Ground-state bootstrap of a circuit of four Josephson junctions on three islands

Superconducting islands 1, 2 and 3 and the ground, 0, are joined by the junctions 1–0 (area 2, two pairs at a time), 1–2, 1–3 and 2–3. A junction of the default area, 1, has capacitance C and Josephson energy 3, in units of e²/2C. A further capacitance C joins each of 1–0, 2–0 and 3–0. H = 4nᵀc⁻¹n + V, where c is the capacitance matrix in units of C, nⱼ = −i ∂/∂φⱼ counts Cooper pairs, with no cut-off, and
  V = −6 cos 2φ₁ − 3 cos(φ₁ − φ₃) − 3 cos(φ₁ − φ₂) − 3 cos(φ₂ − φ₃).
Bound the ground energy E₀ on both sides.

Bounds are rounded outwards (lower ones down, upper ones up). Gaps and growth factors come from the printed numbers.

Here c = [5, −1, −1; −1, 3, −1; −1, −1, 3], so the charging energy is n₁² + n₁n₂ + n₁n₃ + 1.75n₂² + 1.5n₂n₃ + 1.75n₃². The ground state is invariant under (φ₁, φ₂, φ₃) → (−φ₁, −φ₂, −φ₃), (φ₁, φ₂, φ₃) → (φ₁ + π, φ₂ + π, φ₃ + π) and (φ₂, φ₃) → (φ₃, φ₂). For an angle θ, write i[H, θ] = 2κm with [θ, m] = i, and V′ = i[m, V]. The stationarity of m sin tθ is the recursion 2κt⟨m cos tθ m⟩ = ⟨V′ sin tθ⟩ − ½κt³⟨cos tθ⟩. For instance, at t = 1:
  θ = 2φ₁: κ = 4, m = 0.5n₁ + 0.25n₂ + 0.25n₃, V′ = 6 sin 2φ₁ + 0.75 sin(φ₁ − φ₃) + 0.75 sin(φ₁ − φ₂)
    ⟨m cos θ m⟩ = (24 − 16⟨cos 2φ₁⟩ + 3⟨cos(φ₁ + φ₂)⟩ + 3⟨cos(φ₁ + φ₃)⟩ − 24⟨cos 4φ₁⟩ − 3⟨cos(3φ₁ − φ₃)⟩ − 3⟨cos(3φ₁ − φ₂)⟩)/64
  θ = φ₁ − φ₃: κ = 1.75, m = (2n₁ − n₂ − 5n₃)/7, V′ = (24 sin 2φ₁ + 21 sin(φ₁ − φ₃) + 9 sin(φ₁ − φ₂) + 12 sin(φ₂ − φ₃))/7
    ⟨m cos θ m⟩ = (84 + 96⟨cos(φ₁ + φ₃)⟩ − 49⟨cos(φ₁ − φ₃)⟩ + 48⟨cos(φ₁ − φ₂)⟩ + 36⟨cos(φ₂ − φ₃)⟩ − 96⟨cos(3φ₁ − φ₃)⟩ − 84⟨cos(2φ₁ − 2φ₃)⟩ − 36⟨cos(2φ₁ − φ₂ − φ₃)⟩ − 48⟨cos(φ₁ + φ₂ − 2φ₃)⟩)/196

For a real periodic F, H is the local energy ε = (H exp F)/exp F plus a positive form in the operators ∂ⱼ − ∂ⱼF. Take
  F = 0.7 cos 2φ₁ + 0.6 cos(φ₁ − φ₃) + 0.6 cos(φ₁ − φ₂) + 0.7 cos(φ₂ − φ₃)
  ∂₁F = −1.4 sin 2φ₁ − 0.6 sin(φ₁ − φ₃) − 0.6 sin(φ₁ − φ₂)
  ∂₂F = 0.6 sin(φ₁ − φ₂) − 0.7 sin(φ₂ − φ₃)
  ∂₃F = 0.6 sin(φ₁ − φ₃) + 0.7 sin(φ₂ − φ₃)
  ε = −2.1 − 3.2 cos 2φ₁ − 0.42 cos(φ₁ + φ₂) − 0.42 cos(φ₁ + φ₃) − 2.37 cos(φ₁ − φ₃) − 2.37 cos(φ₁ − φ₂) − 1.87 cos(φ₂ − φ₃) + 0.98 cos 4φ₁ + 0.42 cos(3φ₁ − φ₃) + 0.42 cos(3φ₁ − φ₂) + 0.315 cos(2φ₁ − 2φ₃) + 0.27 cos(2φ₁ − φ₂ − φ₃) + 0.315 cos(2φ₁ − 2φ₂) + 0.42 cos(φ₁ + φ₂ − 2φ₃) + 0.42 cos(φ₁ − 2φ₂ + φ₃) + 0.49 cos(2φ₂ − 2φ₃)
A sum of squares proves ε ≥ −9.5, so E₀ ≥ −9.5. With more harmonics,
  F = 0.87 cos 2φ₁ + 0.56 cos(φ₁ − φ₃) + 0.56 cos(φ₁ − φ₂) + 0.84 cos(φ₂ − φ₃) − 0.05 cos 4φ₁ − 0.04 cos(2φ₂ − 2φ₃)
  ε = −2.7946 − 2.172 cos 2φ₁ − 0.4872 cos(φ₁ + φ₂) − 0.4872 cos(φ₁ + φ₃) − 2.4904 cos(φ₁ − φ₃) − 2.4904 cos(φ₁ − φ₂) − 1.4208 cos(φ₂ − φ₃) + 0.7138 cos 4φ₁ + 0.056 cos(3φ₁ + φ₂) + 0.056 cos(3φ₁ + φ₃) + 0.4872 cos(3φ₁ − φ₃) + 0.4872 cos(3φ₁ − φ₂) + 0.2744 cos(2φ₁ − 2φ₃) + 0.2352 cos(2φ₁ − φ₂ − φ₃) + 0.2744 cos(2φ₁ − 2φ₂) + 0.5152 cos(φ₁ + φ₂ − 2φ₃) + 0.5152 cos(φ₁ − 2φ₂ + φ₃) + 0.3856 cos(2φ₂ − 2φ₃) − 0.348 cos 6φ₁ − 0.056 cos(5φ₁ − φ₃) − 0.056 cos(5φ₁ − φ₂) − 0.0448 cos(φ₁ + 2φ₂ − 3φ₃) − 0.0448 cos(φ₁ − 3φ₂ + 2φ₃) − 0.1344 cos(3φ₂ − 3φ₃) + 0.02 cos 8φ₁ + 0.0064 cos(4φ₂ − 4φ₃)
Now ε ≥ −9.09, so E₀ ≥ −9.09.

At level L, an operator O combines products of up to L of V's exponentials, and of up to L − 1 with one nⱼ. Every state has ⟨O†O⟩ ≥ 0, and the ground state is stationary and has ⟨O†[H, O]⟩ ≥ 0 too. The least and greatest ⟨H⟩ that they allow bound E₀, by exactly checked semidefinite duals. The gap is from the lower bound to the best trial energy, relative to the zero-point energy, E₀ − min V ≈ 6.88.

L | operators | lower, from ⟨O†O⟩ alone | lower | upper | gap | seconds
1 | 12 | −8.88 | −8.71 | none | 0.085 | 0.2
2 | 62 | −8.191 | −8.141 | −6.17 | 0.0025 | 2

Trial states give E₀ ≤ −7.20 (a product state) and E₀ ≤ −8.124 (all |nⱼ| ≤ 9). With constraints left out at level 2:

restriction | lower | distance from the best trial energy grows by
no exponential multiplies an nⱼ | −8.28 | ×9.2
only multiples of one term's angle | −8.146 | ×1.3
⟨O†[H, O]⟩ ≥ 0 only at level 1, stationarity kept | −8.188 | ×3.8
no new operator uses φ₁ − φ₃ or φ₁ − φ₂ | −8.27 | ×8.6
no new operator uses φ₂ − φ₃ | −8.148 | ×1.4

The constraints bound other means too. The last two columns are uncertified.

mean of | certified at level 2, with ⟨H⟩ ≤ the trial energy | an optimum of ⟨O†O⟩ ≥ 0 at level 1 | product state
cos 2φ₁ | [0.695, 0.720] | 0.72 | 0.74
cos(φ₁ − φ₂) | [0.7801, 0.7870] | 0.79 | 0.73
cos(φ₂ − φ₃) | [0.7584, 0.7665] | 0.77 | 0.63
n₁² | [1.72, 1.84] | 1.36 | 1.66
n₁n₂ | [−0.267, −0.249] | −0.21 | 0 within 10⁻⁴
n₃² | [0.639, 0.660] | 0.53 | 0.53

Second-order perturbation theory gives −11.89, which is provably too low. The harmonic approximation min V + ½Σω, with min V ≈ −15 and ω ≈ 3.33, 4.24, 7.20, gives −7.615, which is provably too high.